The monomer–dimer gas on a two-dimensional net with coordination 3 and 4

The infinite net has sites A, B, C and D in each cell (r₁,r₂). The bonds are A–B, A–C, A–D(0,−1), A–D(1,−1), B–C, B–D, C–D and their translates, where a bare letter means cell 0. Dimers cover bonds, no two sharing a site, with activity z = 1/4. Bound the pressure p = lim (ln Z)/N per site.

Bounds are rounded outwards (lower ones down, upper ones up). Gaps and percentages come from the printed numbers.

By Heilmann–Lieb the matching polynomial's roots are real, with squares x ≤ 4(4 − 1) = 12. So p is the mean of g(x) = ½ ln(1 + (1/4)x), whose derivatives alternate in sign. By Godsil, ⟨xᵏ⟩ counts closed walks of length 2k on the tree of self-avoiding paths.

From A or D, the paths of 1, 2, … steps number 4, 10, 22, 46, 102, and the closed walks of 2, 4, … steps 4, 4² + 2×2 + 2×3 = 26, 4³ + 2×4×10 + 2×2² + 2×3² + 22 = 192, then 1506 and 12252.
From B or C, the paths of 1, 2, … steps number 3, 8, 18, 44, 100, and the closed walks of 2, 4, … steps 3, 3² + 2×3 + 2 = 17, 3³ + 2×3×8 + 2×3² + 2² + 18 = 115, then 853 and 6695.
With two rings of 3 bonds per cell, the mean first departs from that on the tree of all non-reversing paths at k = 3: 313/2 − 6×2/4 = 307/2.

For k = 0, 1, …, the moments mₖ = ⟨xᵏ⟩ begin 1, 7/2, 43/2, 307/2, 2359/2, 18947/2, 156733/2, 1324015/2. The means of (12 − x)xᵏ begin 17/2, 41/2, 209/2, 1325/2, 9361/2, 70631/2.

A Gauss, Radau or Lobatto rule replaces the spectrum by a few weighted nodes with the same moments up to order K, fixing none, one or both ends of x's range as nodes. The others are the roots of a polynomial that is orthogonal under the weight which vanishes at those ends. The rule integrates a Hermite interpolant of g, whose remainder has one sign, so rules with a node at 0 give lower bounds and the others upper bounds.
K = 1: Lobatto gives (17/24) g(0) + (7/24) g(12), so p ≥ 0.202.
   Gauss gives g(7/2), so p ≤ 0.315.
K = 2: Radau gives (37/86) g(0) + (49/86) g(43/7), so p ≥ 0.265.
   Radau gives (289/326) g(41/17) + (37/326) g(12) ≈ 0.209 + 0.079, so p ≤ 0.288.
K = 3: Lobatto gives (78/209) g(0) + 0.58262 g(209/41) + (25/566) g(12) ≈ 0 + 0.23937 + 0.03062, so p ≥ 0.2699.
   Gauss, from the roots of 37x² − 313x + 300, gives 0.6167 g(1.102) + 0.38334 g(7.3574) ≈ 0.07503 + 0.20002, so p ≤ 0.2751.
K = 4: Radau, from the roots of 25x² − 276x + 599, gives (341/1198) g(0) + 0.44562 g(2.9685) + 0.26974 g(8.0715) ≈ 0 + 0.12368 + 0.14897, so p ≥ 0.2726.
   Radau, from the roots of 156x² − 1163x + 887, gives 0.5568 g(0.8625) + 0.4250 g(6.593) + 0.01815 g(12) ≈ 0.05436 + 0.20695 + 0.01258, so p ≤ 0.2739.
K = 5: Lobatto, from the roots of 2661x² − 26719x + 50206, gives 0.2607 g(0) + 0.4180000 g(2.502965) + 0.314077 g(7.53800) + 0.007188 g(12) ≈ 0 + 0.101566 + 0.166359 + 0.004982, so p ≥ 0.27290.
   Gauss, from the roots of 1023x³ − 13693x² + 44806x − 19452, gives 0.44204 g(0.51085) + 0.3563 g(4.384) + 0.201663 g(8.49020) ≈ 0.026565 + 0.131836 + 0.114812, so p ≤ 0.27322.
K = 6: Radau, from the roots of 9726x³ − 152991x² + 677776x − 731395, gives 0.2127 g(0) + 0.3369004 g(1.595340) + 0.2910798 g(5.390890) + 0.1593516 g(8.743875) ≈ 0 + 0.0565386 + 0.1242104 + 0.0923248, so p ≥ 0.273073.
   Radau, from the roots of 157086x³ − 1960302x² + 5819165x − 2177741, gives 0.41361 g(0.43605) + 0.3457003 g(3.908242) + 0.237952 g(8.13487) + 0.002738 g(12) ≈ 0.021398 + 0.117817 + 0.132038 + 0.001898, so p ≤ 0.273151.

Gaps are relative to the last row's midpoint, p ≈ 0.273, and K = 9 is skipped.
K | p ≥ | p ≤ | gap/p
6 | 0.273073 | 0.273151 | 0.029%
7 | 0.273090 | 0.273112 | 0.0081%
8 | 0.2731015 | 0.2731070 | 0.0020%
10 | 0.27310333 | 0.27310372 | 0.00014%
11 | 0.27310341 | 0.27310352 | 4.0×10⁻⁵%
These rules and 16 exact moments took 0.2 s. The Mayer series begins 7/16 − 43/128 + 307/768 − 2359/4096 ≈ −0.07463, with growing terms from the second on. At K = 8, knowing only x ≤ 24 gives p ≤ 0.2731089, and having no ceiling p ≤ 0.2731111, which multiply the gap by 1.3 and 1.7.

The covered share of the sites is ρ = ⟨zx/(1 + zx)⟩. Its derivatives in x alternate too, and the rules without the top node are Padé approximants. These are the first few.
ρ ≤ 7z/(2 + 7z) ≤ 0.4667
ρ ≥ 49z/(14 + 86z) ≥ 0.3450
ρ ≤ (259z + 600z²)/(74 + 626z + 600z²) ≤ 0.3816
ρ ≥ (175z + 857z²)/(50 + 552z + 1198z²) ≥ 0.3701
ρ ≤ (7161z + 51862z² + 38904z³)/(2046 + 27386z + 89612z² + 38904z³) ≤ 0.3735
K = 11 gives 0.3727176 ≤ ρ ≤ 0.3727190. The Bethe approximation, which ignores rings, gives p ≈ 0.27407, and that lies 0.35% of p above the upper bound.